Choosing among the T1 and T2′ conditions

Example 1: BeO⁺ at 1.16 Å (doublet), in 6-31G

BeO⁺, with its nuclei 1.16 Å apart along z. We keep 7 electrons in 16 localized ROHF/6-31G orbitals of the doublet, and freeze 4 core electrons. Filled in Hartree–Fock: 1 = σ(Be–O), 2 = πx(Be–O), 3 = sp(O). Half filled: 4 = py(O). Empty: 5 = sp(Be), 6 = py(Be), 7 = σ*(Be–O), 8 = πx*(Be–O). Outer (empty, and beyond the valence shells): 9–12 = s, px, py, pz on Be; 13–16 = s, px, py, pz on O.

H is the Hamiltonian in these orbitals, defined by its integrals rounded to doubles, and E₀ is its lowest doublet energy, in this finite basis and not the continuum. Energies are in millihartree, measured from the Hartree–Fock energy, rounded to −89.00176 hartree. Hartree–Fock means the solution that our iterations reach, which need not be the lowest. Bounds are proved, rounding errors included, and other numbers are only computed. The bounds are rounded outwards, and the windows between them come from the printed numbers. A solve can stop short of its optimum, usually by under 0.1 millihartree, so two solves of the same program can differ slightly.

A lower bound L comes from a semidefinite program that writes H − L as a sum of squares, plus terms that vanish at this electron number and spin. The P, Q and G conditions supply the squares O†O in which O is a sum of terms a_p a_q (P), of terms a†_p a†_q (Q), or of terms a†_p a_q and a constant (G). The T2′ condition supplies (C + u)†(C + u) + (C + v)(C + v)†, whose three-body parts cancel. Here C is a sum of cubic terms a†_p a_q a_r, and u and v are sums of single annihilators. The T1 condition supplies C†C + CC† with C a sum of terms a_p a_q a_r. We take the state with S_z = S, and call cubic terms doublet or quartet as they change S_z by ½ or 3/2. The quartet part of T2′ has no u or v, so it is plain T2. The dual program minimizes the energy over one- and two-electron density matrices that give the vanishing terms a zero mean and no allowed square a negative one. No real state need have these relaxed density matrices. A square's mean is a quadratic form in its coefficients, so each condition says that this form's matrix has no negative eigenvalue. To write it, we normal-order the terms with respect to Hartree–Fock, and count distinct products of spin-orbital operators as orthonormal.

An upper bound comes from a trial state, for which we try two or more choices of orbitals and starting point, suggested by a rough solve with the whole T2′ doublet, and keep the most promising. Apart from the bound, we compute the state's second-order perturbation correction, from a random sample of its terms if there are too many to sum.

A selected-CI trial state of about 20,000 determinants in natural orbitals gives E₀ ≤ −110.6, and second-order perturbation theory would lower its energy by less than 0.01. P, Q and G give E₀ ≥ −129.2, so the window between the bounds is 18.6 wide.

P, Q, G and the whole T2′ doublet give E₀ ≥ −111.1, a window of 0.5. All of T1 and the T2 quartet add less than 0.1 to that.

In full, the cubic conditions have 3840 rows (T1 doublet), 1120 rows (T1 quartet), 12032 rows (T2′ doublet) and 3840 rows (T2 quartet), one for each independent cubic term. We now start again without them, and add only some at a time, chosen by where their three orbital indices lie. Each round tries several additions, and keeps the one that gains most per new row. We stop after nine rounds, or sooner if we have fewer than four additions to try, or if what is left to gain is under 3% of the rise from our first bound to the whole T2′ doublet's. The sets of orbitals are these.
set | what it holds | orbitals
occupied | the filled and half-filled orbitals | 1–4
Be | the orbitals that involve Be | 1, 2, 5–12
π | the π bonds and antibonds | 2, 8

Before trying a change, we find the lowest and the fifth-lowest eigenvalue of the enlarged matrix at the present relaxed density matrices, in thousandths. A negative eigenvalue is a violation, and any above −0.05 is shown as 0.

For each cubic condition we consider all its rows, those with a repeated index, and those with at least one, two or three indices in each set. A round's candidates are the ones that would add at least 20 rows and at least 25% to our cubic rows, with only one of each size for each condition. If there are more than nine, we make a quick estimate of the lowest eigenvalue with each, and try the six with the lowest ratio of that to √(new rows), and three others at random.

Round 1. We try 9 of the 39 candidates.
addition | new rows | lowest eigenvalue | fifth
(a) T1 doublet, all three indices in the occupied set | 48 | 0 | 0
(b) T1 quartet, at least two indices in the occupied set | 152 | −2.0 | −0.3
(c) T1 quartet, at least one index in the occupied set | 680 | −3.8 | −0.9
(d) T1 quartet, at least one index in the π set | 392 | −3.3 | −0.5
(e) T2′ doublet, at least two indices in the occupied set | 1856 | −7.5 | −5.4
(f) T2′ doublet, at least one index in the occupied set | 6992 | −14.3 | −8.0
(g) T2′ doublet, at least two indices in the π set | 496 | −0.9 | −0.2
(h) T2 quartet, at least two indices in the occupied set | 576 | −4.5 | −2.4
(i) T2 quartet, in full | 3840 | −5.4 | −3.7
Gains (here and below, from the unrounded bounds), largest first: (f) 17.7, (e) 12.1, (i) 6.5, (h) 1.5, (c) 0.62, (d) 0.32, (b) 0.18, (g) 0.03, (a) 0.00.
We add (e), which gives E₀ ≥ −117.1, a window of 6.5.

Round 2, with 1856 rows of T2′ doublet. We try 9 of the 27 candidates.
addition | new rows | lowest eigenvalue | fifth
(a) T1 doublet, at least two indices in the occupied set | 576 | −1.8 | −0.6
(b) T1 doublet, at least one index in the occupied set | 2256 | −2.7 | −0.9
(c) T1 doublet, at least one index in the π set | 1292 | −0.7 | −0.1
(d) T1 quartet, at least one index in the occupied set | 680 | −0.4 | −0.1
(e) T2′ doublet, at least one index in the occupied set | 5136 | −5.3 | −2.0
(f) T2′ doublet, at least one index in the Be set | 9720 | −5.2 | −2.2
(g) T2′ doublet, at least one index in the π set | 3070 | −3.0 | −1.4
(h) T2′ doublet, a repeated index | 1464 | −2.1 | −1.0
(i) T2′ doublet, in full | 10176 | −5.5 | −2.3
Gains, largest first: (i) 6.0, (f) 5.8, (e) 5.6, (g) 2.7, (h) 2.2, (b) 0.65, (a) 0.11, (c) 0.01, (d) 0.00.
We add (h), which gives E₀ ≥ −114.9, a window of 4.3.

Round 3, with 3320 rows of T2′ doublet. We try 9 of the 20 candidates.
addition | new rows | lowest eigenvalue | fifth
(a) T1 doublet, at least one index in the occupied set | 2256 | −1.9 | −0.9
(b) T1 doublet, in full | 3840 | −2.2 | −1.3
(c) T1 quartet, at least one index in the Be set | 1080 | −0.2 | 0
(d) T1 quartet, in full | 1120 | −0.3 | −0.1
(e) T2′ doublet, at least one index in the occupied set | 4752 | −2.8 | −1.3
(f) T2′ doublet, at least two indices in the Be set | 6192 | −1.9 | −0.9
(g) T2′ doublet, at least one index in the Be set | 8424 | −2.7 | −1.2
(h) T2′ doublet, at least one index in the π set | 2772 | −1.5 | −0.7
(i) T2′ doublet, in full | 8712 | −2.9 | −1.4
Gains, largest first: (i) 3.7, (e) 3.6, (g) 3.6, (f) 2.6, (h) 1.7, (b) 0.67, (a) 0.36, (c) 0.00, (d) 0.00.
We add (e), which gives E₀ ≥ −111.3, a window of 0.7.

Example 2: BeN⁻ at 1.41 Å (triplet), in 6-31G

The definitions and methods carry over from above, with every symbol now referring to this example.

BeN⁻, with its nuclei 1.41 Å apart along z. We keep 8 electrons in 16 localized ROHF/6-31G orbitals of the triplet, and freeze 4 core electrons. Filled in Hartree–Fock: 1 = σ(Be–N), 2 = πx(Be–N), 3 = sp(N). Half filled: 4 = sp(Be), 5 = πy(Be–N). Empty: 6 = πx*(Be–N), 7 = πy*(Be–N), 8 = σ*(Be–N). Outer (empty, and beyond the valence shells): 9–12 = s, px, py, pz on Be; 13–16 = s, px, py, pz on N.

H is the Hamiltonian in these orbitals, defined by its integrals rounded to doubles, and E₀ is its lowest triplet energy, in this finite basis and not the continuum. Energies are in millihartree, measured from the Hartree–Fock energy, rounded to −68.92973 hartree.

A selected-CI trial state of about 350,000 determinants in natural orbitals gives E₀ ≤ −131.5, and second-order perturbation theory would lower its energy by less than 0.01. P and G alone give E₀ ≥ −179.7, so the window between the bounds is 48.2 wide.

P, Q, G and the whole T2′ doublet give E₀ ≥ −134.1, a window of 2.6. With all of T1 and the T2 quartet as well, E₀ ≥ −133.9, a window of 2.4.

In full, the cubic conditions have 3840 rows (T1 doublet), 1120 rows (T1 quartet), 12032 rows (T2′ doublet) and 3840 rows (T2 quartet), one for each independent cubic term. The sets of orbitals are these.
set | what it holds | orbitals
occupied | the filled and half-filled orbitals | 1–5
empty | the empty orbitals | 6–16
valence | the valence orbitals | 1–8
correlated | the half-filled orbitals and those whose occupation changes most in the trial state | 2–6

We also try Q in every round until we add it.

Round 1. We try Q and 9 of the 43 candidates.
addition | new rows | lowest eigenvalue | fifth
(a) Q, in full | 496 | −82.9 | −3.6
(b) T1 doublet, all three indices in the correlated set | 100 | −32.5 | −2.7
(c) T1 doublet, at least two indices in the correlated set | 870 | −59.5 | −42.6
(d) T1 doublet, all three indices in the valence set | 448 | −74.7 | −60.6
(e) T1 quartet, all three indices in the correlated set | 20 | 0 | 0
(f) T1 quartet, at least two indices in the empty set | 880 | −12.1 | −11.8
(g) T2′ doublet, all three indices in the correlated set | 350 | −48.7 | −23.9
(h) T2′ doublet, all three indices in the valence set | 1472 | −115.0 | −75.6
(i) T2 quartet, all three indices in the correlated set | 100 | −22.4 | 0
(j) T2 quartet, at least two indices in the empty set | 2970 | −2.5 | −2.0
Gains (here and below, from the unrounded bounds), largest first: (h) 17.4, (a) 11.0, (d) 8.1, (c) 5.7, (g) 2.5, (j) 1.9, (b) 1.3, (f) 1.1, (i) 0.34, (e) 0.00.
We add (a), which gives E₀ ≥ −168.7, a window of 37.2.

Round 2, with 496 rows of Q. We try 9 of the 43 candidates.
addition | new rows | lowest eigenvalue | fifth
(a) T1 doublet, at least one index in the empty set | 3740 | −11.1 | −7.0
(b) T1 doublet, all three indices in the valence set | 448 | −10.7 | −6.9
(c) T2′ doublet, all three indices in the correlated set | 350 | −9.8 | −6.9
(d) T2′ doublet, at least two indices in the correlated set | 2770 | −27.4 | −19.0
(e) T2′ doublet, all three indices in the empty set | 3872 | −0.4 | 0
(f) T2′ doublet, all three indices in the valence set | 1472 | −30.1 | −20.7
(g) T2 quartet, all three indices in the correlated set | 100 | −4.9 | 0
(h) T2 quartet, all three indices in the valence set | 448 | −12.2 | −5.4
(i) T2 quartet, at least two indices in the valence set | 1920 | −14.4 | −7.2
Gains, largest first: (f) 8.9, (d) 8.9, (a) 5.5, (i) 3.8, (b) 1.0, (h) 0.98, (c) 0.34, (g) 0.02, (e) 0.00.
We add (f), which gives E₀ ≥ −159.8, a window of 28.3.

Round 3, with 496 rows of Q and 1472 rows of T2′ doublet. We try 9 of the 34 candidates.
addition | new rows | lowest eigenvalue | fifth
(a) T1 doublet, at least two indices in the correlated set | 870 | −4.1 | −1.3
(b) T1 quartet, in full | 1120 | −1.2 | −0.7
(c) T2′ doublet, at least two indices in the correlated set | 1760 | −6.0 | −5.0
(d) T2′ doublet, at least one index in the correlated set | 6760 | −13.5 | −8.6
(e) T2′ doublet, in full | 10560 | −15.7 | −11.2
(f) T2′ doublet, at least two indices in the valence set | 4544 | −12.3 | −7.9
(g) T2′ doublet, at least one index in the valence set | 9088 | −15.6 | −11.1
(h) T2 quartet, all three indices in the empty set | 1210 | 0 | 0
(i) T2 quartet, in full | 3840 | −4.2 | −2.5
Gains, largest first: (e) 25.7, (g) 25.5, (d) 21.8, (f) 21.5, (c) 8.9, (i) 4.2, (a) 0.16, (b) 0.04, (h) 0.01.
We add (c), which gives E₀ ≥ −151.0, a window of 19.5.

Round 4, with 496 rows of Q and 3232 rows of T2′ doublet. We try 9 of the 28 candidates.
addition | new rows | lowest eigenvalue | fifth
(a) T1 doublet, at least one index in the empty set | 3740 | −4.4 | −2.7
(b) T1 quartet, at least one index in the valence set | 1008 | −0.1 | 0
(c) T2′ doublet, at least one index in the occupied set | 5064 | −9.2 | −5.1
(d) T2′ doublet, at least two indices in the empty set | 8160 | −8.6 | −5.4
(e) T2′ doublet, in full | 8800 | −9.7 | −5.8
(f) T2′ doublet, at least two indices in the valence set | 2784 | −5.2 | −3.8
(g) T2′ doublet, at least one index in the valence set | 7328 | −9.6 | −5.7
(h) T2′ doublet, at least one index in the correlated set | 5000 | −7.7 | −4.4
(i) T2 quartet, at least two indices in the valence set | 1920 | −1.9 | −1.0
Gains, largest first: (e) 16.8, (g) 16.6, (c) 15.8, (d) 13.6, (h) 13.0, (f) 12.6, (a) 1.7, (i) 0.40, (b) 0.01.
We add (f), which gives E₀ ≥ −138.4, a window of 6.9.

Round 5, with 496 rows of Q and 6016 rows of T2′ doublet. We try 9 of the 16 candidates.
addition | new rows | lowest eigenvalue | fifth
(a) T1 doublet, at least one index in the correlated set | 2630 | −2.0 | −1.0
(b) T1 doublet, at least two indices in the empty set | 2970 | 0 | 0
(c) T1 doublet, at least one index in the empty set | 3740 | −2.4 | −1.1
(d) T1 doublet, at least two indices in the valence set | 1920 | −1.8 | −0.8
(e) T1 doublet, at least one index in the valence set | 3392 | −2.2 | −1.2
(f) T1 doublet, in full | 3840 | −2.4 | −1.3
(g) T2′ doublet, at least one index in the correlated set | 2840 | −2.5 | −1.3
(h) T2′ doublet, in full | 6016 | −3.0 | −1.6
(i) T2′ doublet, at least one index in the valence set | 4544 | −2.7 | −1.5
Gains, largest first: (h) 4.2, (i) 4.1, (g) 3.4, (c) 0.63, (f) 0.63, (e) 0.48, (a) 0.37, (d) 0.27, (b) 0.02.
We add (g), which gives E₀ ≥ −135.0, a window of 3.5.

Example 3: ClO at 3.80 Å (doublet), in 6-31G

The definitions and methods carry over from above, with every symbol now referring to this example.

ClO, with its nuclei 3.80 Å apart along z. We keep 13 electrons in 16 localized ROHF/6-31G orbitals of the doublet, and freeze 12 core electrons. Filled in Hartree–Fock: 1 = s(Cl), 2 = py(Cl), 3 = px(Cl), 4 = σ(Cl–O), 5 = s(O), 6 = px(O). Half filled: 7 = py(O). Empty: 8 = σ*(Cl–O). Outer (empty, and beyond the valence shells): 9–12 = s, px, py, pz on Cl; 13–16 = s, px, py, pz on O.

H is the Hamiltonian in these orbitals, defined by its integrals rounded to doubles, and E₀ is its lowest doublet energy, in this finite basis and not the continuum. Energies are in millihartree, measured from the Hartree–Fock energy, rounded to −533.96388 hartree.

A selected-CI trial state of about 200,000 determinants in natural orbitals gives E₀ ≤ −348.5, and second-order perturbation theory would lower its energy by 0.02. P and G alone give E₀ ≥ −530.5, so the window between the bounds is 182.0 wide.

P, Q, G and the whole T2′ doublet give E₀ ≥ −353.7, a window of 5.2. With all of T1 and the T2 quartet as well, E₀ ≥ −351.9, a window of 3.4.

In full, the cubic conditions have 3840 rows (T1 doublet), 1120 rows (T1 quartet), 12032 rows (T2′ doublet) and 3840 rows (T2 quartet), one for each independent cubic term. The sets of orbitals are these.
set | what it holds | orbitals
occupied | the filled and half-filled orbitals | 1–7
empty | the empty orbitals | 8–16
Cl | the orbitals that involve Cl | 1–4, 8–12
correlated | the half-filled orbitals and those whose occupation changes most in the trial state | 4, 7, 8

We also try Q in every round until we add it.

Round 1. We try Q and 9 of the 40 candidates.
addition | new rows | lowest eigenvalue | fifth
(a) Q, in full | 496 | −361.7 | −101.8
(b) T1 doublet, at least two indices in the correlated set | 330 | −205.5 | −203.9
(c) T1 doublet, a repeated index | 480 | −319.6 | −318.9
(d) T1 quartet, at least two indices in the occupied set | 448 | −37.9 | −37.6
(e) T2′ doublet, all three indices in the occupied set | 980 | −304.2 | −258.7
(f) T2′ doublet, all three indices in the correlated set | 72 | −248.2 | −147.2
(g) T2′ doublet, at least two indices in the correlated set | 1086 | −291.6 | −249.3
(h) T2′ doublet, at least one index in the correlated set | 5610 | −418.4 | −298.6
(i) T2′ doublet, a repeated index | 1952 | −409.6 | −347.2
(j) T2′ doublet, in full | 12032 | −418.9 | −411.4
Gains (here and below, from the unrounded bounds), largest first: (j) 176, (a) 145, (i) 111, (h) 108, (e) 79.3, (c) 61.1, (g) 53.7, (b) 29.1, (f) 6.0, (d) 5.3.
We add (a), which gives E₀ ≥ −385.5, a window of 37.0.

Round 2, with 496 rows of Q. We try 9 of the 40 candidates.
addition | new rows | lowest eigenvalue | fifth
(a) T1 doublet, all three indices in the occupied set | 294 | 0 | 0
(b) T1 doublet, all three indices in the Cl set | 648 | −3.2 | −2.7
(c) T1 doublet, at least two indices in the correlated set | 330 | −6.3 | −3.6
(d) T1 quartet, at least two indices in the correlated set | 80 | −3.0 | 0
(e) T2′ doublet, at least one index in the Cl set | 11052 | −24.3 | −11.4
(f) T2′ doublet, at least one index in the correlated set | 5610 | −20.7 | −7.5
(g) T2′ doublet, a repeated index | 1952 | −14.8 | −5.1
(h) T2′ doublet, in full | 12032 | −24.4 | −15.5
(i) T2 quartet, all three indices in the Cl set | 648 | −3.2 | −1.9
Gains, largest first: (h) 31.8, (e) 15.7, (f) 9.5, (g) 3.9, (b) 3.2, (i) 1.2, (c) 0.21, (a) 0.02, (d) 0.01.
We add (b), which gives E₀ ≥ −382.3, a window of 33.8.

Round 3, with 496 rows of Q and 648 rows of T1 doublet. We try 9 of the 39 candidates.
addition | new rows | lowest eigenvalue | fifth
(a) T1 doublet, at least two indices in the empty set | 1906 | −5.1 | −2.1
(b) T1 doublet, at least one index in the Cl set | 2898 | −6.0 | −5.7
(c) T1 doublet, at least two indices in the correlated set | 256 | −5.1 | −2.0
(d) T1 doublet, a repeated index | 336 | −3.5 | −1.4
(e) T1 quartet, at least two indices in the occupied set | 448 | −2.5 | −2.0
(f) T2′ doublet, at least one index in the occupied set | 9926 | −16.8 | −14.9
(g) T2′ doublet, at least one index in the Cl set | 11052 | −17.1 | −10.0
(h) T2′ doublet, at least one index in the correlated set | 5610 | −13.5 | −8.0
(i) T2′ doublet, a repeated index | 1952 | −9.4 | −4.5
Gains, largest first: (f) 23.7, (g) 13.3, (h) 9.6, (i) 3.4, (b) 1.3, (a) 0.69, (d) 0.63, (c) 0.20, (e) 0.01.
We add (f), which gives E₀ ≥ −358.7, a window of 10.2.

Round 4, with 496 rows of Q, 648 rows of T1 doublet and 9926 rows of T2′ doublet.
addition | new rows | lowest eigenvalue | fifth
(a) T1 doublet, at least one index in the occupied set | 2644 | −3.2 | −2.8
(b) T1 doublet, at least one index in the empty set | 2946 | −3.0 | −2.7
(c) T1 doublet, at least one index in the Cl set | 2898 | −2.6 | −1.3
(d) T1 doublet, in full | 3192 | −3.2 | −3.0
(e) T2 quartet, at least one index in the occupied set | 3192 | −1.0 | −0.5
(f) T2 quartet, at least one index in the Cl set | 3546 | −1.0 | −0.7
(g) T2 quartet, in full | 3840 | −1.2 | −0.7
Gains, largest first: (d) 1.2, (b) 1.0, (a) 0.75, (g) 0.22, (c) 0.17, (e) 0.04, (f) 0.03.
We add (d), which gives E₀ ≥ −357.5, a window of 9.0.